18 electrons in a two-dimensional parabolic dot

N = 18 electrons have H = Σ½(pᵢ² + rᵢ²) + ΣV(rᵢⱼ) on ℝ², in oscillator units, with V = 0.5/r for each of 153 pair distances r. The ratio of the oscillator length to the effective Bohr radius is thus 0.5. E is the ground-state energy.

Bounds are rounded outwards (lower ones down, upper ones up), and the constants in the Onsager bound in the safe direction. Gaps come from the printed numbers.

Filling shells gives 2 × 1 + 4 × 2 + 6 × 3 + 6 × 4 = 52 for V = 0, of which 51 is internal. Keeping fractions x of the internal kinetic energy and y of the trap leaves 51√(xy).

Tangent: convexity in r² gives 1/r ≥ 3/(2 × 2.8) − r²/(2 × 2.8³). Over 153 pairs that uses 18 × 0.5/2.8³ = 0.40999 of the trap, so E ≥ 1 + 51√0.59001 + 114.75/2.8, at least 81.15.

Pairs: give them 0.1 of the kinetic energy and 0.48 of the trap, as 0.2p²/18 + 0.48r²/36 + 0.5/r each. Its levels are certified to be at least 0.3033 if even and 0.3049 if odd, and the Young diagram [2⁹] allows the most even pairs, (153 − 63)/2 = 45. So E ≥ 1 + 51√(0.9 × 0.52) + 45 × 0.3033 + 108 × 0.3049 ≥ 82.46. Giving them everything, as Hall and Post do, yields 73.61.

Onsager: centre a countercharge 18 on the centre of mass, ρ = 0, with surface density ∝ √(3.65² − ρ²). In the plane its potential is at least 13.5π(1 − ρ²/26.645)/3.65, and its self-energy is 97.2π/3.65. Spreading each electron on a sphere of radius 3.65/√54 costs at most √54/3.65. As field energy is positive, ΣV + 0.43609 × ½Σρᵢ² ≥ 0.5 × (125.491 − 36.240) up to rounding, so E ≥ 1 + 51√0.56391 + 44.625, at least 83.92.

From above, average the C(8, 6) determinants of least quanta at internal frequency Ω. By relative quanta q, with 1/r in units of √(πΩ/2):
q | pairs | ⟨1/r⟩ | product
0 | 1119/64 | 1 | 17.484
1 | 13149/224 | 1/2 | 29.350
2 | 7899/448 | 1/2 | 8.816
3 | 4311/112 | 3/8 | 14.434
4 | 3615/448 | 3/8 | 3.026
5 | 2565/224 | 5/16 | 3.578
6 | 75/64 | 5/16 | 0.366
The sum is 77.054, so the energy is 1 + 25.5(Ω + 1/Ω) + 48.286√Ω, and Ω = 0.68 gives E ≤ 95.66.

Relative to the shift 95.66 − 52, the gaps are 33% for the tangent, 30% for pairs and 27% for Onsager, so 83.92 ≤ E ≤ 95.66.

For other N:
N | free | tangent point | tangent bound | radius | Onsager | Ω | upper
9 | 19 | 2.35 | 27.03 | 3.2 | 26.38 | 0.74 | 31.06
17 | 48 | 2.75 | 74.23 | 3.6 | 76.39 | 0.69 | 87.29
19 | 56 | 2.85 | 88.23 | 3.7 | 91.66 | 0.68 | 104.26
36 | 146 | 3.35 | 246.72 | 4.3 | 269.58 | 0.63 | 297.99